Stability against breakup of charges (+3, −1, −1, −2) of masses (10, 10, 1, 1)

Four point charges move in continuous three-dimensional space, with H = Σ pᵢ²/2mᵢ + Σᵢ<ⱼ qᵢqⱼ/rᵢⱼ and ħ = 1. Particles 1 to 4 have charges +3, −1, −1, −2 and masses 10, 10, 1, 1. E is the bottom of the spectrum, at zero total momentum. Labels such as 12 name groups of particles. Is there a bound state, and by how much?

All bounds are rounded outwards (lower ones down, upper ones up). Percentages come from the printed numbers and, except the first trial function's, are rounded down.

By the HVZ theorem the continuum starts at the lowest breakup into two fragments. A trial energy proves binding only against lower bounds on those. A fragment with no attraction counts as 0, and a pair with attraction −g/r and ν = 1/mᵢ + 1/mⱼ has −g²/(2ν). Triples are bounded below by a verified local energy (Barta) or by their pairs. Upper bounds come from Gaussians or from their own breakups. Rounded outwards:
12: g = 3, ν = 0.2, energy −22.5
13: g = 3, ν = 1.1, energy [−4.09091, −4.09090]
14: g = 6, ν = 1.1, energy [−16.36364, −16.36363]
123: [−24.46512, −24.41962], at least 8.5% below its pair 12
124: [−30.58192, −30.52344], at least 35% below its pair 12
134: [−16.99408, −16.95952], at least 3.6% below its pair 14

The breakups are:
fragments | their charges | energy
124 + 3 | 0, −1 | [−30.58192, −30.52344]
123 + 4 | +1, −2 | [−24.46512, −24.41962]
12 + 34 | +2, −3 | −22.5
134 + 2 | 0, −1 | [−16.99408, −16.95952]
14 + 23 | +1, −2 | [−16.36364, −16.36363]
13 + 24 | +2, −3 | [−4.09091, −4.09090]
234 + 1 | −4, +3 | 0
The lowest is 124 + 3.

A first trial function is exp(−Σ aᵢⱼrᵢⱼ²), with a₁₂ = 62, a₁₃ = 0.014, a₁₄ = 4.1 and the rest zero. Its kinetic energy is (3/2)Σaν ≈ (3/2)(62 × 0.2 + 0.014 × 1.1 + 4.1 × 1.1) ≈ 25.4. Each ⟨1/r⟩ is √(8/(πΩ)), where Ω is the pair's resistance in a network of conductances aᵢⱼ: Ω₁₂ = 0.01613, Ω₁₃ = 71.43, Ω₁₄ = 0.2439, Ω₂₃ = 71.44, Ω₂₄ = 0.2600, Ω₃₄ = 71.67. The potential energy is −3 × 12.56 − 3 × 0.1888 − 6 × 3.231 + 0.1888 + 2 × 3.130 + 2 × 0.1885 ≈ −50.8. The total, about −25.4, is 17% short of −30.58192.

Sums of such Gaussians, with every aᵢⱼ locally optimized as a random search adds terms, under a growing cap on their widths, give in ball arithmetic the upper bounds U. Margins are relative, and rounded down.
Gaussians | U | margin below −30.58192 | below −30.52344 (no proof) | seconds
1 | −25.548 | −16.5% | −16.4% | 0.09
3 | −29.387 | −3.91% | −3.73% | 0.4
8 | −30.384 | −0.648% | −0.457% | 0.8
20 | −30.51169 | −0.230% | −0.0385% | 1.8
60 | −30.52310 | −0.193% | −0.00112% | 3.9
200 | −30.52341 | −0.192% | −9.83×10⁻⁵% | 13

The best U stays 3.0×10⁻⁵ above the fragments' upper bound, with ⟨r₃₄⟩ = 55 in the last trial state. So no binding is found, though these bounds don't exclude it. A separate splitting of H into triples gives E ≥ −30.64, so the binding energy is at most 0.117.